How much do the electrons of Md³⁴⁺ repel?

The mendelevium ion Md³⁴⁺ has 67 electrons and a fixed nucleus, with H = Σᵢ(−½∇ᵢ² − 101/rᵢ) + W (continuum, nonrelativistic, atomic units), where W sums 1/rᵢⱼ over 2211 pairs. Bound ⟨W⟩ and ⟨Σ1/rᵢ⟩ in an exact ground state, of energy E.

Bounds are rounded outwards (lower ones down, upper ones up). The gap and percentages come from the printed numbers.

The Hartree–Fock determinant [Kr] 4d¹⁰ 4f¹⁴ 5s² 5p⁵ ²P° gives E ≤ −31507. So for any number t, a lower bound L on H + tW gives, in the ground state, t⟨W⟩ ≥ L − E ≥ L + 31507. Smearing the 67 electrons to Gaussians of width s lowers their repulsion, and their difference from a screening charge (charges q shaped like exp(−r²/a²)) has a positive Coulomb energy. Dropping that square gives Onsager's inequality W ≥ Σᵢu(rᵢ) − D, with u(r) = maxₛ[Σq erf(r/√(a² + s²))/r − 1/(√(2π)s)] and D = ΣΣqq′/√(π(a² + a′²)). That leaves independent electrons, whose lowest levels we add up. At t = 0, (q, a) = (2.9, 0.018), (11.9, 0.064), (27.4, 0.18), (24.4, 0.37) gives D ≤ 9303.77 (the unrounded sum of self-energies near 186, 883, 1664, 642 and cross terms near 586, 496, 216, 1926, 873, 1833). At a few radii, with one term for each Gaussian and the smeared electron's self-energy last, adding the terms as rounded:

r | best s | u(r) | screened charge 101 − ru
0.01 | 0.011 | 144 + 205 + 171 + 74 − 36 = 558 | 95.4
0.02 | 0.013 | 116 + 199 + 171 + 74 − 31 = 529 | 90.4
0.05 | 0.022 | 57.3 + 167.5 + 166.3 + 73.8 − 18.1 = 446.8 | 78.7
0.1 | 0.035 | 29.0 + 112.7 + 153.3 + 72.3 − 11.4 = 355.9 | 65.4
0.2 | 0.059 | 14.5 + 59.4 + 118.5 + 67.1 − 6.8 = 252.7 | 50.5
0.5 | 0.15 | 5.80 + 23.80 + 54.66 + 45.06 − 2.66 = 126.66 | 37.7
1 | 0.38 | 2.90 + 11.90 + 27.38 + 24.21 − 1.05 = 65.34 | 35.7

Lower bounds on the filled levels of −½∇² − 101/r + u are 1s² −4557.11, 2s² −845.55, 2p⁶ −824.24, 3s² −251.47, 3p⁶ −240.37, 3d¹⁰ −219.05, 4s² −95.48, 4p⁶ −90.05, 4d¹⁰ −79.71, 4f¹⁴ −65.29, 5s² −47.47, 5p⁵ −44.97, so E ≥ −22648.63 − 9303.77 ≥ −31953. That gap, 446 or 1.4% of the upper bound's size, gets divided by t, so t can't be small, while a large t distorts the atom.

The ground state's kinetic energy is |E| (virial theorem), so rescaling it gives the sharper 2|E| − t⟨W⟩ ≤ 2√(|E||L|). As |E| − √(|E||L|) grows with |E| here, 31507 may stand for |E|. The table shows both versions.

t | L | ⟨W⟩, plain | ⟨W⟩, rescaled
−1 | −42233 | ≤ 10726 | ≤ 9942
−0.95 | −41648 | ≤ 10675 | ≤ 9932
−0.7 | −38834 | ≤ 10468 | ≤ 9921
−0.5 | −36714 | ≤ 10414 | ≤ 10016
−0.3 | −34716 | ≤ 10697 | ≤ 10438
−0.2 | −33763 | ≤ 11280 | ≤ 11086
−0.1 | −32842 | ≤ 13350 | ≤ 13212
0.1 | −31097 | ≥ 4100 | ≥ 4113
0.2 | −30275 | ≥ 6160 | ≥ 6221
0.3 | −29489 | ≥ 6726 | ≥ 6837
0.5 | −28033 | ≥ 6948 | ≥ 7150
0.7 | −26801 | ≥ 6722 | ≥ 6994
1 | −25355 | ≥ 6152 | ≥ 6485

At t = −0.7, with u and D multiplied by 0.3, (q, a) = (2.6, 0.017), (10.7, 0.055), (32.9, 0.15), (20.6, 0.28) gives 0.3D ≤ 3491.43 (the unrounded sum of self-energies near 47.6, 249, 864, 181 and cross terms near 164, 192, 64.6, 746, 261, 722) and, per electron, the lower bounds 1s² −4913.45, 2s² −1126.07, 2p⁶ −1118.61, 3s² −457.15, 3p⁶ −452.83, 3d¹⁰ −444.70, 4s² −241.05, 4p⁶ −238.57, 4d¹⁰ −233.93, 4f¹⁴ −227.61, 5s² −148.61, 5p⁵ −147.21, so H + tW ≥ −35341.61 − 3491.43 ≥ −38834. Hence ⟨W⟩ ≤ 2(31507 − √(31507 × 38834))/(−0.7) ≤ 9921.

At t = 0.5, with u and D multiplied by 1.5, (q, a) = (4, 0.022), (15.8, 0.084), (28.6, 0.27), (18, 0.69) gives 1.5D ≤ 11004.08 (the unrounded sum of self-energies near 435, 1778, 1813, 281 and cross terms near 1232, 715, 177, 2705, 693, 1176) and, per electron, the lower bounds 1s² −4377.43, 2s² −711.33, 2p⁶ −681.80, 3s² −159.20, 3p⁶ −145.17, 3d¹⁰ −118.32, 4s² −30.53, 4p⁶ −24.79, 4d¹⁰ −14.27, 5s² −3.86, 5p⁶ −2.39, 4f¹³ −1.02, so H + tW ≥ −17028.76 − 11004.08 ≥ −28033. Hence ⟨W⟩ ≥ 2(31507 − √(31507 × 28033))/0.5 ≥ 7150.

So 7150 ≤ ⟨W⟩ ≤ 9921, around the determinant's 9042. The width is 31% of that value and 6.2 times the energy gap, and rescaling removed 20% of the plain interval. The virial theorem also gives 101⟨Σ1/rᵢ⟩ = ⟨W⟩ + 2|E|, so ⟨Σ1/rᵢ⟩ is between (7150 + 63014)/101 ≥ 694 and (9921 + 63906)/101 ≤ 731. The determinant has 2 × 100.4 + 2 × 23.9 + 6 × 24.0 + 2 × 9.5 + 6 × 9.5 + 10 × 9.5 + 2 × 4.4 + 6 × 4.4 + 10 × 4.2 + 14 × 4.1 + 2 × 2.3 + 5 × 2.3 ≈ 714, subshell by subshell. The ratio of repulsion to nuclear attraction, ⟨W⟩/(⟨W⟩ + 2|E|), lies between 0.100 and 0.137.